Ground state of a quantum graph with one independent loop and seven Dirichlet ends

The wires are AB, BD, EF, GH, GI, IJ, IK, AO, DO, FO of length 1; BC, CE, CF, DG, AO, EO, HO, HO of length 2. On each, the Hamiltonian is −d²/dx². At an end marked O, ψ = 0. At the vertices A to K, ψ is continuous and its outgoing slopes add up to zero. Bound the lowest level λ₁.

Bounds are rounded outwards (lower ones down, upper ones up), and the tabulated energies are rounded up. Gaps come from the printed bounds.

The total length is 26, and cutting GI, IJ or IK would isolate a part from O, so rearrangement onto an interval with one free end gives λ₁ ≥ π²/2704 ≥ 0.00365.

The torsion function w solves −w″ = 1. Its vertex values, named after the vertices, obey Σ(own − neighbour's)/ℓ = Σℓ/2, summed over a vertex's wires, of lengths ℓ:

5A − 2B = 4
−2A + 5B − C − 2D = 4
−B + 3C − E − F = 6
−2B + 5D − G = 4
−C + 4E − 2F = 5
−C − 2E + 5F = 4
−D + 5G − 2H − 2I = 4
−2G + 4H = 5
−2G + 6I − 2J − 2K = 3
−2I + 2J = 1
−2I + 2K = 1

So (A, B, C, D, E, F, G, H, I, J, K) = (872, 1560, 2086, 1365, 1552, 1286, 2465, 1620, 3240, 3395, 3395)/310.

wire | ℓ | w, with x from the first end | maximum | ∫w | ∫w²
AB | 1 | 436/155 + 843x/310 − x²/2 | 156/31 at B | 4.006 | 16.459
BC | 2 | 156/31 + 573x/310 − x²/2 | 6.741 at x = 573/310 | 12.428 | 77.751
BD | 1 | 156/31 − 4x/31 − x²/2 | 156/31 at B | 4.801 | 23.085
CE | 2 | 1043/155 + 43x/310 − x²/2 | 6.739 at x = 43/310 | 12.402 | 77.446
CF | 2 | 1043/155 − 9x/31 − x²/2 | 6.729 at C | 11.544 | 67.787
DG | 2 | 273/62 + 86x/31 − x²/2 | 7.952 at G | 13.022 | 86.923
EF | 1 | 776/155 − 111x/310 − x²/2 | 5.006 at E | 4.661 | 21.785
GH | 1 | 493/62 − 69x/31 − x²/2 | 7.952 at G | 6.672 | 45.137
GI | 1 | 493/62 + 3x − x²/2 | 324/31 at I | 9.285 | 86.732
IJ | 1 | 324/31 + x − x²/2 | 10.9516 at J | 10.785 | 116.337
IK | 1 | 324/31 + x − x²/2 | 10.9516 at K | 10.785 | 116.337
AO | 2 | 436/155 − 63x/155 − x²/2 | 2.813 at A | 3.480 | 7.417
AO | 1 | 436/155 − 717x/310 − x²/2 | 2.813 at A | 1.490 | 2.880
DO | 1 | 273/62 − 121x/31 − x²/2 | 4.403 at D | 2.285 | 6.838
EO | 2 | 776/155 − 233x/155 − x²/2 | 5.006 at E | 5.673 | 20.314
FO | 1 | 643/155 − 1131x/310 − x²/2 | 4.148 at F | 2.158 | 6.090
HO | 2 | 162/31 − 50x/31 − x²/2 | 162/31 at H | 5.892 | 21.957
HO | 2 | 162/31 − 50x/31 − x²/2 | 162/31 at H | 5.892 | 21.957

For a positive function, the least value of −w″/w is a lower bound (Barta), so λ₁ ≥ 1/max w ≥ 0.09131. As a trial state, w gives λ₁ ≤ ∫w/∫w² ≈ 127.26/823.23, at most 0.1546.

Grounding one more vertex (ψ = 0 there) gives a lowest level of at most λ₂. The new torsion function peaks at 10.61 for A, 59/6 for B, 21/2 for C, 35/4 for D, 10.76 for E, 10.78 for F, 6.274 for G, 7.145 for H, 6.410 for I, 6.503 for J and 6.503 for K. With G grounded it has A = 1226/515, B = 407/103, C = 3211/515, D = 1226/515, E = 2467/515, F = 2041/515, H = 5/4, I = 5/2, J = 3, K = 3 and peaks on CE, so Barta gives λ₂ ≥ 0.159.

The energy of w is 127.26/823.23 ≈ 0.154586, and its variance is 26/823.23 − 0.154586² ≈ 0.007686. Temple's bound is 0.154586 − 0.007686/(0.159 − 0.154586), which leaves nothing. Each further step solves −v″ = w and replaces w by v. The table gives its energy and variance, and Temple's bound both with λ₂ ≥ 0.159 and with λ₂ ≥ 0.213, which an exact count of levels proves.

step | upper | variance | lower, with 0.159 | with 0.213 | smaller gap/upper | time so far
1 | 0.15459 | 0.007686 | no bound | 0.0230 | 85% | <1 ms
2 | 0.1399 | 0.000666 | 0.1050 | 0.1307 | 6.6% | 4 ms
3 | 0.13521 | 0.000244 | 0.1249 | 0.1320 | 2.4% | 7 ms
4 | 0.1334 | 9.6×10⁻⁵ | 0.1296 | 0.1321 | 0.97% | 10 ms

With the bound on λ₂ at 1.60 times the last energy, this converges slowly. On a wire of length ℓ, a solution of energy k² is fixed by its end values, which allows an exact count. The number of levels below k² is Σ⌊kℓ/π⌋ plus the number of negative Gaussian pivots of the vertex matrix with diagonal Σ cot kℓ and off-diagonals −1/sin kℓ.

Here every kℓ is below π, so only the pivots count.

k | pivots, A to K | count
0.3635 | 6.38, 5.14, 2.93, 4.61, 4.07, 2.34, 5.86, 3.53, 6.02, 1.31, 0.00022 | 0
0.3636 | 6.38, 5.14, 2.93, 4.61, 4.06, 2.34, 5.86, 3.53, 6.02, 1.31, −0.00049 | 1

The count alone gives 0.132132 ≤ λ₁ ≤ 0.132205.